Moments of a positive wave function for a sextic potential in five dimensions

(a) A particle in five dimensions has H = −∇² + V with V = r⁶ + r⁴ − 4r² (ħ²/2m = 1). E₀ is its lowest energy. Enclose E₀ by the method of Handy and Bessis, with no trial state.
(b) As in (a), with V = r⁶ + r⁴ − 6r².

Bounds are rounded outwards (lower ones down, upper ones up). Gaps and percentages come from the rounded numbers as printed.

(a) The ground state has no node, so work among radial states. Here ∇²ψ = ψ″ + 4ψ′/r, with weight r⁴.

The lowest eigenfunction ψ is positive, so μₙ = (r²ⁿ e^(−r⁴/4 − r²/4), ψ) are moments of a positive measure; set μ₀ = 1. Moving H onto the test function gives Eμₙ = (H(r²ⁿ e^(−r⁴/4 − r²/4)), ψ), which fixes each next moment.

Eμ₀ = 5μ₀/2 + 11μ₁/4 gives μ₁ = (4E − 10)/11. Now μ₁ ≥ 0, that is E ≥ 2.5.

Eμ₁ = −10μ₀ + 9μ₁/2 + 27μ₂/4 gives μ₂ = (16E² − 112E + 620)/297. By Cauchy–Schwarz, μ₀μ₂ − μ₁² ≥ 0, that is −32E² + 116E + 515 ≥ 0. Its real zeros are near −2.59 and 6.2146. It is negative for E ≥ 6.22, so E₀ < 6.22.

Eμ₂ = −28μ₁ + 13μ₂/2 + 43μ₃/4 gives μ₃ = (64E³ − 864E² + 17488E − 46360)/12771. By Cauchy–Schwarz, μ₁μ₃ − μ₂² ≥ 0, that is −128E⁴ + 1360E³ + 22796E² − 117400E − 125375 ≥ 0. Its real zeros are near −11.4, −0.915, 5.3354 and 17.6. It is negative on [2.5, 5.33], so E₀ > 5.33.

So 5.33 ≤ E₀ ≤ 6.22, a gap of 11% of the zero-point energy (7.75). Numerically (uncertified) E₀ ≈ 5.683. On the same scale the lower bounds 2.50 and 5.33 miss it by 41% and 4.6%, and the upper by 6.9%.

(b) Eμ₀ = 5μ₀/2 + 3μ₁/4 gives μ₁ = (4E − 10)/3. Now μ₁ ≥ 0, that is E ≥ 2.5.

Eμ₁ = −10μ₀ + 9μ₁/2 + 19μ₂/4 gives μ₂ = (16E² − 112E + 300)/57. By Cauchy–Schwarz, μ₀μ₂ − μ₁² ≥ 0, that is −32E² + 148E − 125 ≥ 0. Its real zeros are near 1.11 and 3.5131. It is negative for E ≥ 3.52, so E₀ < 3.52.

Eμ₂ = −28μ₁ + 13μ₂/2 + 35μ₃/4 gives μ₃ = (64E³ − 864E² + 12624E − 29080)/1995. By Cauchy–Schwarz, μ₁μ₃ − μ₂² ≥ 0, that is −128E⁴ + 1488E³ + 10892E² − 70520E + 74225 ≥ 0. Its real zeros are near −8.16, 1.41, 3.34881 and 15.0. It is negative on [2.5, 3.348], so E₀ > 3.348.

So 3.348 ≤ E₀ ≤ 3.520, a gap of 2.3% of the zero-point energy (7.47). Numerically (uncertified) E₀ ≈ 3.4080. On the same scale the lower bounds 2.500 and 3.348 miss it by 12% and 0.80%, and the upper by 1.5%.